A moment hierarchy for spins 1 on a polyhedron of 24 triangles and 2 hexagons

All 18 sites have spin s = 1. H = Σ J Sᵢ·Sⱼ over 42 bonds:
J = 1 on the path 1–2–…–18, 1–4, 1–6, 1–8, 2–4, 2–6, 3–5, 3–6, 4–16, 4–18, 5–16, 6–8, 7–9, 7–12, 8–10, 8–11, 9–12, 10–12, 11–14, 12–14, 13–15, 13–16, 14–17, 14–18, 15–17, 16–18
It has 3.9×10⁸ states and 6 site symmetries. Enclose its ground-state energy E₀.

Bounds are rounded outwards (lower ones down, upper ones up). Gaps and percentages come from the printed bounds.

Luttinger–Tisza. As a matrix, J + diag(μ) ⪰ 0 for μ = 2.4 on {1,5,7,11,13,18}, 1.73 on {2,3,9,10,15,17} and 3 on {4,6,8,12,14,16}. Then H + ½Σ μSᵢ² is a sum of squares, and E₀ ≥ −½Σ μ s(s+1) = −½(6×2.4×2 + 6×1.73×2 + 6×3×2) ≥ −42.780. With s² instead, unentangled states have ⟨H⟩ ≥ −21.390.

Or split H into solvable pieces and their symmetry images, and add up the minima. S(A) sums the spins on the sites A:
  0.25 S(1,2,4)² ≥ 0; likewise S(3,5,6)², S(7,9,12)², S(8,10,11)², S(13,15,16)² and S(14,17,18)²
  0.25 S(1,2,6)² ≥ 0; likewise S(3,4,5)², S(7,8,9)², S(10,11,12)², S(13,14,15)² and S(16,17,18)²
  0.25 S(1,6,8)² ≥ 0; likewise S(4,5,16)², S(4,16,18)², S(6,7,8)², S(11,12,14)² and S(12,13,14)²
  0.25 S(2,3,4)² ≥ 0; likewise S(2,3,6)², S(8,9,10)², S(9,10,12)², S(14,15,17)² and S(15,16,17)²
  0.5 S₄·S(1,18) ≥ −0.5×1×(2 + 1) = −1.5; likewise S₆·S(5,7), S₈·S(1,11), S₁₂·S(7,13), S₁₄·S(11,18) and S₁₆·S(5,13)
Pairs in several pieces get their full J: 2×0.5 = 1 on 1–2, 1–4, 1–6, 1–8, 2–3, 2–4, 2–6, 4–16 (and pairs equivalent by symmetry). Subtract the squares' s(s+1) terms, 18×2 = 36. So E₀ ≥ −6×1.5 − 36 = −45.

Singlets on 1–6, 2–3, 4–18, 5–16, 7–12, 8–11, 9–10, 13–15, 14–17 give E₀ ≤ −9×2 = −18.

Matrix-product states of spin 0 keeping 10, 30, 100 and 300 multiplets (10 s) certify E₀ ≤ −27.940, −28.312, −28.402 and −28.409. From below, minimize ⟨H⟩ over moments that obey ⟨O†O⟩ ≥ 0 for O in a growing span of operators, and two commutator conditions that any ground state meets. Quadratics are Sᵢ·Sⱼ, Sᵢ×Sⱼ and the symmetric traceless tensors SᵢᵃSⱼᵇ (also with i = j). Gaps are relative to the best trial energy, −28.409:
  the identity and the 18 spins, which is Luttinger–Tisza with the best μ (30 moments, <0.1 s): E₀ ≥ −42.720, gap 50%
  + quadratics on the 42 bonds (544 moments, 0.3 s): E₀ ≥ −30.824, gap 8.5%
  + quadratics on 99 pairs within distance 2 (1735 moments, 4 s): E₀ ≥ −30.007, gap 5.6%
  + quadratics on all 153 pairs (2052 moments, 9 s): E₀ ≥ −29.840, gap 5.0%
  + ⟨[H, Sᵢ·Sⱼ×Sₖ]⟩ = 0 (2052 moments, 9 s): E₀ ≥ −29.807, gap 4.9%
  + ⟨[O†, [H, O]]⟩ ≥ 0 (2052 moments, 38 s): E₀ ≥ −29.669, gap 4.4%
So −1.6483 ≤ E₀/18 ≤ −1.5782. Entanglement gains at least −21.39 + 28.409 = 7.019, and the enclosure's width, 1.26, is 18% of that.

The quadratics gain 12.88 in reaching −29.840. That bound falls to −31.368 (12% of the gain lost) without Sᵢ·Sⱼ, falls to −36.587 (52% of the gain lost) without Sᵢ×Sⱼ and falls to −29.848 (under 1% of the gain lost) without the tensors.

Uncertified mean ⟨Sᵢ·Sⱼ⟩ in the last relaxation (trial state in brackets), for 51 of the 153 pairs:
  distance 1: −0.636 (−0.698) on 6 pairs like 1–2, −1.009 (−0.996) on 6 pairs like 1–4, −0.778 (−0.939) on 6 pairs like 1–6, −1.008 (−0.860) on 6 pairs like 1–8, −1.138 (−1.351) on 3 pairs like 2–3, −0.357 (−0.320) on 6 pairs like 2–4, −0.629 (−0.368) on 6 pairs like 2–6
  distance 2: 0.773 (0.751) on 6 pairs like 1–3
  distance 3: −0.598 (−0.520) on 6 pairs like 1–12
The pieces' gap of 58% arises as the trial state's unrounded correlations give 0.25 S(1,2,4)² ≈ 0.49 against 0, 0.25 S(1,2,6)² ≈ 0.50 against 0, 0.25 S(1,6,8)² ≈ 0.72 against 0, 0.25 S(2,3,4)² ≈ 0.48 against 0 and 0.5 S₄·S(1,18) ≈ −0.93 against −1.5.

With ⟨H⟩ at most the trial energy, quadratics and commutators certify that in any ground state ⟨Sᵢ·Sⱼ⟩, averaged over the 6 pairs like 2–4, is in [−1.079, 0.569], which leaves its sign open. Likewise S(S+1) ≤ 16.4, so the total spin is at most 3.